Three proposed lower bounds for three attracting masses, 3, 3 and 5

In the 3D continuum (ħ = 1), three particles with masses 3, 3 and 5 have
H = p₁²/6 + p₂²/6 + p₃²/10 − 2/r₁₂ − 5/r₁₃ − 5/r₂₃.
E is the bottom of the spectrum at zero total momentum, with no exchange symmetry imposed.
Test these claims.
(a) E is concave in the inverse masses and couplings, so they may be replaced by their means, 13/45 and 4. Hall and Post's bound then gives E ≥ −(9/8)·4²/(13/45).
(b) The local energy of exp(−3r₁₂ − 75r₁₃/8 − 75r₂₃/8) is −399/8 − (75/8)·cos θ₁ − (75/8)·cos θ₂ − (1125/64)·cos θ₃, with θᵢ the angle at i. A triangle's cosines sum to at most 3/2, at 60°, so E ≥ −399/8 − (75/8 + 75/8 + 1125/64)/2.
(c) Give the pairs 6/11, 8/11 and 8/11 of their own relative kinetic energy, which divides their ground states by those numbers: E ≥ −3/(6/11) − (375/16)/(8/11) − (375/16)/(8/11).

Final and intermediate bounds are rounded outwards (lower ones down, upper ones up) unless marked otherwise, with their coefficients rounded in the safe direction. Gaps come from the printed bounds.

1. A trial state. Any state's mean energy bounds E from above. Put r₁₂ = x + y, r₁₃ = x + z, r₂₃ = y + z, with volume r₁₂r₁₃r₂₃ dx dy dz. For the weight exp(−αx − βy − γz), let Π = αβγ. In units of 1/Π³, the overlap (the integral of 1) is 2(α + β + γ)(αβ + αγ + βγ) − 4Π, and the integral of 1/r₁₂ is 2α²β² + (α + β + γ)Π. By parts, ψ = e^(−F) has ⟨p²⟩ = ⟨∇²F⟩/2. Take ψ = exp(−r₁₂/2 − r₁₃ − r₂₃).
ψ² has (α, β, γ) = (3, 3, 4), Π = 36 and overlap 2·10·33 − 4·36 = 516. 1/r₁₂ gives 2·9² + 360 = 522, 1/r₁₃ gives 2·12² + 360 = 648 and 1/r₂₃ gives 2·12² + 360 = 648.
Then p₁² gives (1/2)·522 + 648 = 909, p₂² gives (1/2)·522 + 648 = 909 and p₃² gives 648 + 648 = 1296. The kinetic energy is (1/6)·909 + (1/6)·909 + 0.1·1296 = 432.6 and the net attraction is 2·522 + 5·648 + 5·648 = 7524.
Multiplying the exponents by λ gives ⟨H⟩ ≤ 0.83838λ² − 14.581λ. At λ ≈ 8.696, E ≤ −14.581²/(4·0.83838) ≤ −63.39.

2. A bound that holds. Each of these momenta is conjugate to its pair's separation, and is squared using p₁ + p₂ + p₃ = 0:
k₁₂ = p₁/2 − p₂/2, k₁₂² = p₁²/2 + p₂²/2 − p₃²/4
k₁₃ = 0.7p₁ − 0.3p₃, k₁₃² = 0.7p₁² − 0.21p₂² + 0.3p₃²
k₂₃ = 0.7p₂ − 0.3p₃, k₂₃² = −0.21p₁² + 0.7p₂² + 0.3p₃²
The kinetic energy is at least 0.121k₁₂² + 0.216k₁₃² + 0.216k₂₃², term by term:
p₁²: (1/2)·0.121 + 0.7·0.216 − 0.21·0.216 ≤ 1/6
p₂²: (1/2)·0.121 − 0.21·0.216 + 0.7·0.216 ≤ 1/6
p₃²: −(1/4)·0.121 + 0.3·0.216 + 0.3·0.216 ≤ 0.1
As ak² − g/r ≥ −g²/(4a), E ≥ −(4/0.121 + 2·25/0.216)/4 ≥ −66.14.

3. The claims.
(a) comes to −62.31 (rounded down), and is false: the trial state lies at least 1.08 below it. Concavity runs the other way: the symmetric system is the mean of the six relabellings of this one, so its energy is at least E.
(b) comes to −68.03 (rounded up). That's true, as E ≥ −66.14, but the argument fails. With unequal weights the equilateral triangle isn't the worst: the cosine terms reach ((1125/64)·(75/8)/(75/8) + (1125/64)·(75/8)/(75/8) + (75/8)·(75/8)/(1125/64))/2 ≈ 20.08, not 18.16.
(c) comes to −69.96 (rounded down), and is sound. At zero total momentum the pairs' kinetic energies add up to the total with the weights (mᵢ + mⱼ)/11, which are 6/11, 8/11 and 8/11.

Result: −66.14 ≤ E ≤ −63.39. Relative to the trial state's total binding, 63.39, the gaps are 4.3% (shared kinetic energy) and 10.4% (claim (c)).